23 free fermions in a floor plan of nine rectangles

· A B ·
· C D E
F G · ·
H I · ·

The lettered columns are 1, 1, 2 and 2 wide, and the rows, from the top, 3, 3, 1 and 3 high. Spinless fermions fill the lowest 23 levels λₙ of the continuum −∇² in their union, which has hard walls. Bound each level and the total energy. Is Weyl's two-term formula a bound?

Bounds are rounded outwards (lower ones down, upper ones up). Gaps and percentages come from the printed numbers.

With area 32, the Li–Yau bound on the sum is 2π×23²/32 ≥ 103.8. Cutting the region into rectangles, and freeing each side that isn't entirely wall, lowers every level. A rectangle's levels are π² times the sum of (half-waves/length)² along x and y:

piece | size | hard on | levels/π²
AB | 3×3 | left, right, top | (1/3)² + (1/6)² = 5/36; (1/3)² + (1/2)² = 13/36; (2/3)² + (1/6)² = 17/36; (2/3)² + (1/2)² = 25/36; (1/3)² + (5/6)² = 29/36; 1 + (1/6)² = 37/36; too high: (2/3)² + (5/6)² = 41/36
CD | 3×3 | left | (1/6)² + 0 = 1/36; (1/6)² + (1/3)² = 5/36; (1/2)² + 0 = 1/4; (1/2)² + (1/3)² = 13/36; (1/6)² + (2/3)² = 17/36; (1/2)² + (2/3)² = 25/36; (5/6)² + 0 = 25/36; (5/6)² + (1/3)² = 29/36; (1/6)² + 1 = 37/36; too high: (5/6)² + (2/3)² = 41/36
E | 2×3 | right, bottom, top | (1/4)² + (1/3)² = 25/144; (1/4)² + (2/3)² = 73/144; (3/4)² + (1/3)² = 97/144; (3/4)² + (2/3)² = 145/144; too high: (1/4)² + 1 = 17/16
FGHI | 2×4 | left, right, bottom | (1/2)² + (1/8)² = 17/64; (1/2)² + (3/8)² = 25/64; (1/2)² + (5/8)² = 41/64; (1/2)² + (7/8)² = 65/64; 1 + (1/8)² = 65/64; too high: 1 + (3/8)² = 73/64

Hard partitions raise every level:

piece | size | levels/π²
AB | 3×3 | (1/3)² + (1/3)² = 2/9; (1/3)² + (2/3)² = 5/9; (2/3)² + (1/3)² = 5/9; (2/3)² + (2/3)² = 8/9; (1/3)² + 1 = 10/9; 1 + (1/3)² = 10/9; too high: (2/3)² + 1 = 13/9
CDE | 5×3 | (1/5)² + (1/3)² = 34/225; (2/5)² + (1/3)² = 61/225; (3/5)² + (1/3)² = 106/225; (1/5)² + (2/3)² = 109/225; (2/5)² + (2/3)² = 136/225; (4/5)² + (1/3)² = 169/225; (3/5)² + (2/3)² = 181/225; (1/5)² + 1 = 26/25; (4/5)² + (2/3)² = 244/225; 1 + (1/3)² = 10/9; (2/5)² + 1 = 29/25; too high: (3/5)² + 1 = 34/25
FGHI | 2×4 | (1/2)² + (1/4)² = 5/16; (1/2)² + (1/2)² = 1/2; (1/2)² + (3/4)² = 13/16; 1 + (1/4)² = 17/16; (1/2)² + 1 = 5/4; 1 + (1/2)² = 5/4; too high: 1 + (3/4)² = 25/16

Crouzeix–Raviart levels μₙ on triangles of diameter at most h give 1/λₙ ≤ 1/μₙ + (0.1893h)² (Liu). This proves λ₂₆ ≥ 13.3, which lets the Lehmann–Goerisch method turn 25 piecewise polynomial Ritz functions into lower bounds. Level by level, there are four lower bounds and two upper ones:

n | ≥ cut | ≥ enclosing 6×10 box | ≥ Liu | ≥ Lehmann | ≤ Ritz | ≤ partitioned
1 | 0.27 | 0.37 | 1.09 | 1.09860 | 1.09861 | 1.50
2 | 1.37 | 0.66 | 1.82 | 1.82625 | 1.82626 | 2.20
3 | 1.37 | 1.16 | 2.53 | 2.53680 | 2.53681 | 2.68
4 | 1.71 | 1.19 | 3.04 | 3.05343 | 3.05344 | 3.09
5 | 2.46 | 1.49 | 3.40 | 3.42119 | 3.42120 | 4.65
6 | 2.62 | 1.85 | 4.20 | 4.23032 | 4.23033 | 4.79
7 | 3.56 | 1.98 | 4.75 | 4.78552 | 4.78554 | 4.94
8 | 3.56 | 2.56 | 4.89 | 4.92253 | 4.92254 | 5.49
9 | 3.85 | 2.67 | 5.15 | 5.17665 | 5.17666 | 5.49
10 | 4.66 | 2.74 | 5.67 | 5.71368 | 5.71369 | 5.97
11 | 4.66 | 2.86 | 6.57 | 6.61608 | 6.61610 | 7.42
12 | 5.00 | 3.35 | 7.14 | 7.21201 | 7.21204 | 7.94
13 | 6.32 | 3.56 | 7.55 | 7.61880 | 7.61883 | 8.02
14 | 6.64 | 3.82 | 7.79 | 7.85894 | 7.85896 | 8.78
15 | 6.85 | 4.04 | 8.17 | 8.24346 | 8.24348 | 10.27
16 | 6.85 | 4.48 | 9.62 | 9.73139 | 9.73148 | 10.49
17 | 6.85 | 4.64 | 10.01 | 10.10875 | 10.10879 | 10.71
18 | 7.95 | 4.78 | 10.12 | 10.23390 | 10.23399 | 10.97
19 | 7.95 | 4.93 | 10.47 | 10.58562 | 10.58568 | 10.97
20 | 9.93 | 5.11 | 10.58 | 10.69014 | 10.69021 | 10.97
21 | 10.02 | 5.27 | 10.86 | 10.97392 | 10.97400 | 11.45
22 | 10.02 | 5.93 | 11.45 | 11.57593 | 11.57606 | 12.34
23 | 10.14 | 5.96 | 11.69 | 11.82101 | 11.82119 | 12.34

Below, bracketing sums the cut and partitioned columns, and the finer Liu row and the last row sum theirs. The other rows are separate runs. Rows with a polynomial degree use Lehmann–Goerisch and Ritz, on meshes that are plain or graded towards the re-entrant corners. Liu's totals are compared with the last upper bound.

method | size | total ≥ | total ≤ | gap/upper | time
bracketing | 4 and 3 pieces | 124 | 174 | 29% | –
Liu, h = 0.53 | 874 edges | 142.0 | – | 11% | 0.1 s
Liu, h = 0.13 | 14440 edges | 158.5 | – | 0.96% | 3.5 s
degree 2 | 267 functions | 136 | 165 | 18% | 50 ms
degree 3 | 628 functions | 158.6 | 160.4 | 1.1% | 70 ms
degree 3, graded | 952 functions | 159.37 | 160.21 | 0.52% | 0.1 s
degree 5, graded | 3646 functions | 160.03492 | 160.03589 | 0.00061% | 0.4 s

With perimeter 32, Weyl's (32λ − 32√λ)/(4π) = n − 1/2 gives 1.36, 2.01, 2.59, 3.15, 3.69, 4.21, 4.73, 5.23, 5.73, 6.23, 6.71, 7.20, 7.68, 8.16, 8.63, 9.10, 9.57, 10.0, 10.5, 11.0, 11.4, 11.9, 12.3. It is over 0.6% too high for n = 1, 2, 3, 4, 5, 8, 9, 10, 11, 13, 14, 15, 20, 21, 22 and 23 and over 0.6% too low for n = 7, 16, 17, 18 and 19, so it bounds the levels from neither side. Its total is 163.